Ground-state positivity for the XY model in a field on an open chain of four sites

Each site has a spin ½ with Pauli matrices X, Y, Z, and a string is a product of these. Without a trial state, bound ⟨O⟩ from below in every ground state, for
  (a) H = −4X₁X₂ − 3X₂X₃ − 4X₃X₄ − 3Y₁Y₂ − 4Y₂Y₃ − 3Y₃Y₄ − 4X₁ − 4X₂ − 4X₃ − 4X₄
    O = Y₁Y₂
  (b) H = −2X₁X₂ − X₂X₃ − 2X₃X₄ + 2Y₁Y₂ + 2Y₂Y₃ + 2Y₃Y₄ − 5Z₁ − 5Z₂ − 5Z₃ − 5Z₄
    O = X₁X₂

Lower bounds are rounded down. Percentages come from the rounded numbers as printed.

(a) No operator A can lower a ground state's energy E₀, so ⟨A†[H, A]⟩ = ⟨A†(H − E₀)A⟩ ≥ 0. Write Re for the Hermitian part. Squares have nonnegative means in any state. Take
  A₁ = 4X₁ − iZ₁Y₂
    [H, A₁] = −6Z₁Z₂X₃ + 24iZ₁Y₂ − 6X₁ + 8Y₁Y₂ − 8Z₁Z₂
    Re(A₁†[H, A₁]) = −48 + 6X₂X₃ + 102Y₁Y₂ + 8X₁ + 8X₂
  A₂ = 3Z₁ + iX₁Y₂ − Z₁X₂X₃ − iY₁ − Z₁X₂
    A₂†A₂ = 13 − 6Y₁Y₂ − 6X₂X₃ − 6X₁ − 6X₂ + 2X₁X₂X₃ + 2X₃ + 2X₁X₂
Let W = Re(A₁†[H, A₁]) + A₂†A₂, and compare it with O term by term:
operator | coefficient in W | in 96·O
Y₁Y₂ | 102 − 6 = 96 | 96
X₂X₃ | 6 − 6 = 0 | 0
X₁ | 8 − 6 = 2 | 0
X₂ | 8 − 6 = 2 | 0
X₁X₂X₃ | 2 | 0
X₃ | 2 | 0
X₁X₂ | 2 | 0
1 | −48 + 13 = −35 | 0
So 96·O = W + 35 − 2X₁ − 2X₂ − 2X₁X₂X₃ − 2X₃ − 2X₁X₂. As ⟨W⟩ ≥ 0 and no string's mean exceeds 1 in size, ⟨O⟩ ≥ (35 − 2 − 2 − 2 − 2 − 2)/96 = 25/96 ≥ 0.2604.

Numerically (uncertified) the mean is 0.271, of which the bound proves 96%.

(b) A commutator with H has mean 0 in any eigenstate. Take
  A₁ = 5Y₁ + 5iZ₁X₂ − 3Y₂ − 4iX₁
    [H, A₁] = −20iZ₁X₂ − 60Y₁ + 12iX₁Z₂ − 30iX₂ + 6iZ₂X₃ + 34Z₁Y₂ + 20Z₁Z₂Y₃ + 50iX₁
    Re(A₁†[H, A₁]) = −600 + 556X₁X₂ + 120Z₁Z₂ + 18X₂X₃ + 376Y₁Y₂ − 100Y₂Y₃ + 238Z₁ + 212Z₂ + 80Y₁Z₂Y₃ − 24X₁Z₂X₃
  A₂ = 7Y₁ − Y₁X₂X₃ + 4Y₁Y₂Y₃ − 4Y₁Z₂
    A₂² = 82 − 14X₂X₃ + 56Y₂Y₃ − 56Z₂ + 8Z₂Z₃
  i[H, X₁Z₂Y₃]/2 = −2Y₂Y₃ + 2X₁Z₂Z₃X₄ − 2X₁X₂ + 5Y₁Z₂Y₃ − 5X₁Z₂X₃, whose mean is 0
  i[H, Y₁X₂]/2 = 2Z₁ + 2Z₂ + 2Y₁Z₂Y₃ − 5X₁X₂ + 5Y₁Y₂, whose mean is 0
  i[H, X₁Y₂]/2 = 2Z₂ + X₁Z₂X₃ + 2Z₁ + 5Y₁Y₂ − 5X₁X₂, whose mean is 0
Let W = Re(A₁†[H, A₁]) + A₂² − 22(i[H, X₁Z₂Y₃]/2) + 15(i[H, Y₁X₂]/2) − 90(i[H, X₁Y₂]/2):
operator | in W | in 975·O
X₁X₂ | 556 − 22·(−2) + 15·(−5) − 90·(−5) = 975 | 975
Z₁Z₂ | 120 | 0
X₂X₃ | 18 − 14 = 4 | 0
Y₁Y₂ | 376 + 15·5 − 90·5 = 1 | 0
Y₂Y₃ | −100 + 56 − 22·(−2) = 0 | 0
Z₁ | 238 + 15·2 − 90·2 = 88 | 0
Z₂ | 212 − 56 + 15·2 − 90·2 = 6 | 0
Y₁Z₂Y₃ | 80 − 22·5 + 15·2 = 0 | 0
X₁Z₂X₃ | −24 − 22·(−5) − 90 = −4 | 0
Z₂Z₃ | 8 | 0
X₁Z₂Z₃X₄ | −22·2 = −44 | 0
1 | −600 + 82 = −518 | 0
So 975·O = W + 518 − 120Z₁Z₂ − 4X₂X₃ − Y₁Y₂ − 88Z₁ − 6Z₂ + 4X₁Z₂X₃ − 8Z₂Z₃ + 44X₁Z₂Z₃X₄. Thus ⟨O⟩ ≥ (518 − 120 − 4 − 1 − 88 − 6 − 4 − 8 − 44)/975 = 81/325 ≥ 0.2492.

Numerically the mean is 0.357, of which the bound proves 70%.